Weighted clusters for the transverse-field Ising ferromagnet on the pendant-spin martini lattice, J = (−1, −1, −1, −1), h = 2

Spins 1/2 with Pauli matrices X, Y, Z sit on the infinite martini lattice with one extra site hanging from every site. Its 2D cell has eight sites (A1 to A3, B, C1 to C3, D), and B(0,−1) is B shifted by (0,−1) cells. Each cell's ten bonds form four symmetry classes:
class 1, J₁ = −1: A1–A2, A1–A3, A2–A3 (making triangles)
class 2, J₂ = −1: A1–B(0,−1), A2–B(−1,0), A3–B (making three-arm stars)
class 3, J₃ = −1: A1–C1, A2–C2, A3–C3 (to the pendant sites, making dimers)
class 4, J₄ = −1: B–D (to the pendant sites, making dimers)
H = Σ J ZᵢZⱼ − h Σ Xᵢ counts each bond once, with h = 2. Bound the ground-state energy per site, e.

Bounds are rounded outwards (lower ones down, upper ones up). Unless stated otherwise, gaps and percentages come from the printed numbers.

Let z₁, z₂, z₃, z₄ be the means of ⟨ZZ⟩ over each class and x(A), x(B), x(C), x(D) those of ⟨X⟩ over each letter's sites. Then e = −0.375 z₁ − 0.375 z₂ − 0.375 z₃ − 0.125 z₄ − 0.75 x(A) − 0.25 x(B) − 0.75 x(C) − 0.25 x(D). A site's X term anticommutes with its half of its bonds, of norm 2 at an A site, 2 at a B site, 0.5 at a C site and 0.5 at a D site. Their squares add, so e ≥ −(3/8)√(2² + 2²) − (1/8)√(2² + 2²) − (3/8)√(2² + 0.5²) − (1/8)√(2² + 0.5²) ≥ −2.4450.

Any state bounds e from above. These repeat a unit along the given cell vectors, perhaps with commuting or disjoint gates on top, so that interval arithmetic can evaluate them on the infinite lattice.
optimized unit | repeated by | e ≤
eight unentangled spins | (1,0) (0,1) | −2.1574
eight spins with 10 commuting gates exp(−iθSᶻSᶻ), one a bond, in local axes | (1,0) (0,1) | −2.1844
one 16-site cluster | (1,0) (1,−2) | −2.1850
one 16-site cluster joined by two 4-site gates | (1,0) (1,−2) | −2.1901

For Anderson's cluster bound, spread one cell's total couplings, −3 for z₁, −3 for z₂, −3 for z₃, −1 for z₄, −6 for x(A), −2 for x(B), −6 for x(C) and −2 for x(D), over the matching terms in a cluster, to make an operator W. Averaged over its symmetry copies, ⟨W⟩ = 8e in the ground state, so e ≥ λ/8 for its lowest eigenvalue λ. The weights can be tuned, and other terms added with weights that cancel over equivalent places, since neither changes that average. These are five of 34 clusters tried with tuned weights, each the best trade-off of bound and simplicity in its size range, except IV, picked as a weaker contrast:
I, A1 with its four neighbours and three further sites: A1, B(0,−1), C1, D(0,−1), A2, A3, A3(0,−1), A2(1,−1)
II, A1 with its four neighbours and five further sites: A1, B(0,−1), C1, D(0,−1), A2, A3, A3(0,−1), A2(1,−1), B, B(−1,0)
III, a class-4 bond with its three neighbours and six further sites: B, D, A1(0,1), A3, A2(1,0), C3, C2(1,0), A1, A1(1,0), A2, A3(1,0)
IV, a class-2 bond with five of its six neighbours and four further sites: A1, B(0,−1), D(0,−1), A2, A3, A3(0,−1), A2(1,−1), C3(0,−1), C2(1,−1), A2(0,−1), A3(1,−1)
V, B with its four neighbours and eight further sites: B, A1(0,1), D, A3, A2(1,0), A2(0,1), A3(0,1), A1, A1(1,0), A2, A3(1,0), C3, C2(1,0)

The table has certified lower bounds on e, with the number of free weights in brackets. The gap is from a row's best bound to the best trial state's energy, relative to that energy's magnitude, 2.1901.
cluster | sites | bonds by class | equal weights | tuned weights | added pair terms | added three-site terms | gap | seconds
I | 8 | 3+3+1+1 | −2.2689 | −2.2196 (4) | −2.2136 (14) | −2.2134 (39) | 1.1% | 0.6
II | 10 | 3+5+1+1 | −2.2855 | −2.2145 (6) | −2.2055 (27) | −2.2053 (96) | 0.69% | 10
III | 11 | 6+3+2+1 | −2.2438 | −2.2115 (6) | −2.2058 (36) | not run | 0.72% | 2
IV | 11 | 5+3+2+1 | −2.2510 | −2.2250 (6) | −2.2184 (36) | not run | 1.3% | 3
V | 13 | 9+3+2+1 | −2.2476 | −2.2085 (9) | not run | not run | 0.84% | 13
On II, tuned weights close 74% of the gap from −2.2855, added pair terms 9.4% and added three-site terms 0.21%. The 10 sites of II beat the 11 of IV by 0.0131.

Number the sites of III from 1 to 11. Each row's terms share its weight evenly.
for | terms | equal weight | mean in a ground state of that W | tuned weight
z₁ | 4–8, 5–9 | −1 | 0.475 | −1.6
z₁ | 4–10, 5–11 | −1 | 0.475 | −1.6
z₁ | 8–10, 9–11 | −1 | 0.435 | 0.2
z₂ | 1–3 | −1 | 0.473 | −0.4
z₂ | 1–4, 1–5 | −2 | 0.523 | −2.6
z₃ | 4–6, 5–7 | −3 | 0.391 | −3
z₄ | 1–2 | −1 | 0.312 | −1
x(A) | 3 | −6/7 | 0.849 | −0.2
x(A) | 4, 5 | −12/7 | 0.661 | −4.8
x(A) | 8, 9 | −12/7 | 0.837 | −0.5
x(A) | 10, 11 | −12/7 | 0.837 | −0.5
x(B) | 1 | −2 | 0.716 | −2
x(C) | 6, 7 | −6 | 0.919 | −6
x(D) | 2 | −2 | 0.944 | −2
Equal weights let x(A) be 0.661 on site 4 but 0.849 on the equivalent site 3. Tuning gives these two terms the weights −2.4 and −0.20, and both means become 0.738 in a mixture of the tuned W's lowest states. With these rounded weights, interval Cholesky factorization proves W ≥ −17.6931, so e ≥ −2.2117. The table's −2.2115 comes from a separate certificate, with the weights tuned to seven decimals.

That optimum still tells apart operators that the lattice makes equivalent. Added terms equalize the sets (a), (b) and (c) in turn, each the best of up to four tried, using four of the 30 further free weights.
set | added terms | mean just before its turn | weight
(a) | Z₃Z₉, Z₃Z₈ | 0.493 | 0.15
(a) | Z₄Z₁₁, Z₅Z₁₀ | 0.390 | −0.15
(b) | Y₄Y₈, Y₅Y₉ | −0.170 | −0.19
(b) | Y₅Y₁₁, Y₄Y₁₀ | −0.166 | −0.19
(b) | Y₈Y₁₀, Y₉Y₁₁ | −0.137 | 0.38
(c) | Z₃Z₁₀, Z₃Z₁₁ | 0.490 | 0.15
(c) | Z₅Z₈, Z₄Z₉ | 0.403 | −0.15
The 14 earlier weights are now −1.98, −1.98, 0.96, −0.54, −2.46, −3, −1, 0, −5.36, −0.32, −0.32, −2, −6, −2. With this rounding, W ≥ −17.6579, so e ≥ −2.2073, a gain of 0.0044. With unrounded weights, the three steps bring 55%, 19% and 26% of the gain. The table's −2.2058 comes from a separate certificate, with all 36 free weights tuned to seven decimals.

The best lower bound is the table's entry for II with added three-site terms, whose certificate isn't printed. So −2.2053 ≤ e ≤ −2.1901, which is 0.0327 to 0.0479 below the unentangled state's −2.1574. Quantum Monte Carlo on 800 sites at temperature 1/10 gives an uncertified −2.1907 ± 0.0005, 96% of the way from the lower bound to the upper.
uncertified mean | optimum of cluster II | best trial state | difference × coefficient in e
z₁ | 0.5153 | 0.5515 | −0.0136
z₂ | 0.4799 | 0.5242 | −0.0166
z₃ | 0.3183 | 0.3235 | −0.0020
z₄ | 0.3064 | 0.3202 | −0.0017
x(A) | 0.7275 | 0.6864 | 0.0308
x(B) | 0.7474 | 0.6899 | 0.0144
x(C) | 0.9403 | 0.9380 | 0.0017
x(D) | 0.9464 | 0.9385 | 0.0020
The last column adds up to 0.0150, which differs from cluster II's gap of 0.0152 owing to rounding.

Retuning cluster III, without added terms, at other values of h gives these bounds, beside some of its uncertified means:
h | e ≥ | x(A) | x(B) | x(C) | x(D)
0.5 | −1.3255 | 0.13 | 0.13 | 0.45 | 0.45
1 | −1.5288 | 0.29 | 0.29 | 0.73 | 0.73
1.5 | −1.8279 | 0.50 | 0.50 | 0.87 | 0.87
2.5 | −2.6528 | 0.86 | 0.86 | 0.97 | 0.97
3 | −3.1201 | 0.92 | 0.92 | 0.98 | 0.98
4 | −4.0851 | 0.96 | 0.96 | 0.99 | 0.99
Used as a trial state at another h, the original ground state has energy e + (−0.375 x(A) − 0.125 x(B) − 0.375 x(C) − 0.125 x(D))(h − 2), which can't be below that row's bound. Since e ≤ −2.1901, h = 2.5 gives 0.375 x(A) + 0.125 x(B) + 0.375 x(C) + 0.125 x(D) ≤ (−2.6528 + 2.1901)/(−0.5) ≤ 0.926 and h = 1.5 gives 0.375 x(A) + 0.125 x(B) + 0.375 x(C) + 0.125 x(D) ≥ (−1.8279 + 2.1901)/0.5 ≥ 0.724.